Seven quantum particles joined as a network of 11 bonds: bounds from springs

Seven distinguishable particles of mass 1 move in the three-dimensional continuum at zero total momentum. They are bonded along 12, 14, 15, 23, 24, 25, 34, 35, 45, 46, 57, and H = Σpᵢ²/2mᵢ + Σ_bonds v(r), with ħ = 1. Bound the ground-state energy E for v = −1/r and v = r⁴.

Bounds are rounded outwards (lower ones down, upper ones up), and the constants in their formulas in the safe direction; error margins can move even an exact value by one in its last digit. Percentages come from the printed numbers.

If the kinetic energy is at least Σap², with each p conjugate to its bond, then E is at least the sum of the lowest levels e(a) of ap² + v. The naive split divides each particle's 1/2m equally among its bonds. Any springs kr²/2 on the bonds give a split that wastes nothing: if their ground state has ⟨r²⟩ = (3/2)D on a bond, then a = kD²/2 and p = Σₗ⟨rₗ·r⟩pₗ/⟨r²⟩ (optimized Hall–Post). In the tables D, a and e are rounded down in turn, and sums count each bond of a row. For k = 1 the normal modes' z = ω² solve (z − 3)(z − 5)(z² − 7z + 5)(z² − 7z + 7) = 0, and are 0.807, 1.21, 3, 5, 5.79, 6.19, so Σω = ΣD ≈ 10.86.
bonds | naive a | D | a
12, 23 | 1/6 + 1/8 = 7/24 | 0.95949 | 0.46031
14, 15, 34, 35 | 1/6 + 1/10 = 4/15 | 0.94031 | 0.44209
24, 25 | 1/8 + 1/10 = 9/40 | 0.87524 | 0.38302
45 | 1/10 + 1/10 = 1/5 | 0.85455 | 0.36512
46, 57 | 1/10 + 1/2 = 3/5 | 1.28788 | 0.82931

For v = −1/r, scaling gives e(a) = −0.25/a. The best springs obey k ∝ 1/D^(3/2), solved by iteration (0.06 s) and rounded.
bond | naive e | e at k = 1 | tuned k | D | a | e
12 (×2) | −0.8572 | −0.5432 | 0.83 | 1.0348 | 0.4443 | −0.5627
14 (×4) | −0.9375 | −0.5655 | 0.84 | 1.0254 | 0.4416 | −0.5662
24 (×2) | −1.1112 | −0.6528 | 0.98 | 0.9244 | 0.4187 | −0.5971
45 | −1.2500 | −0.6848 | 1 | 0.9142 | 0.4178 | −0.5984
46 (×2) | −0.4167 | −0.3015 | 0.18 | 2.8516 | 0.7318 | −0.3417
Summing over bonds gives E ≥ −9.7702 (naive), −5.9418 (k = 1) and −5.8662 (tuned k). Parabolas α + 0.152 kr²/2 that touch v lie above it, so envelope theory gives Σα + (3/2)Σω ≤ −7.8207 + 13.3743 × √0.152, and E ≤ −2.6064. A Gaussian with variances sD has ⟨H⟩ ≤ 3.3436/s − 8.1594/√s, so E ≤ −4.9778 at s = 0.672. Write it as exp(−ρ²/4s). Any function of this hyperradius ρ sees at most −0.74303∇² − 33.151/ρ in 18 dimensions, the operator that reproduces those terms, so E ≤ −5.1178.
Thus −5.8662 ≤ E ≤ −5.1178. Relative to the best upper bound, the three splits fall short by 91%, 16% and 15%, and the envelope misses by 49%. Tuning the springs closes 9% of the gap left at k = 1.

For v = r⁴, scaling gives e(a) ≥ 3.79967 a^(2/3). The best springs obey k ∝ D, solved by iteration (0.05 s) and rounded.
bond | naive e | e at k = 1 | tuned k | D | a | e
12 (×2) | 1.671 | 2.2652 | 0.82 | 1.06894 | 0.46847 | 2.2919
14 (×4) | 1.574 | 2.2050 | 0.81 | 1.04761 | 0.44448 | 2.2129
24 (×2) | 1.405 | 2.0039 | 0.76 | 0.98725 | 0.37037 | 1.9596
45 | 1.299 | 1.9410 | 0.74 | 0.96457 | 0.34424 | 1.8663
46 (×2) | 2.703 | 3.3539 | 1 | 1.30013 | 0.84516 | 3.3965
Summing over bonds gives E ≥ 19.153 (naive), 26.0070 (k = 1) and 26.0139 (tuned k). Parabolas α + 3.93 kr²/2 that touch v lie below it, so envelope theory gives Σα + (3/2)Σω ≥ −7.406 + 14.943 × √3.93, and E ≥ 22.217. A Gaussian with variances sD has ⟨H⟩ ≤ 3.7358/s + 194.04 s², so E ≤ 26.343 at s = 0.213. Functions of its hyperradius see at most −0.83018∇² + 0.53901 ρ⁴ in 18 dimensions, so E ≤ 26.256.
Thus 26.0139 ≤ E ≤ 26.256. Relative to the best upper bound, the three splits fall short by 27%, 0.95% and 0.92%, and the envelope misses by 15%. Tuning the springs closes 3% of the gap left at k = 1.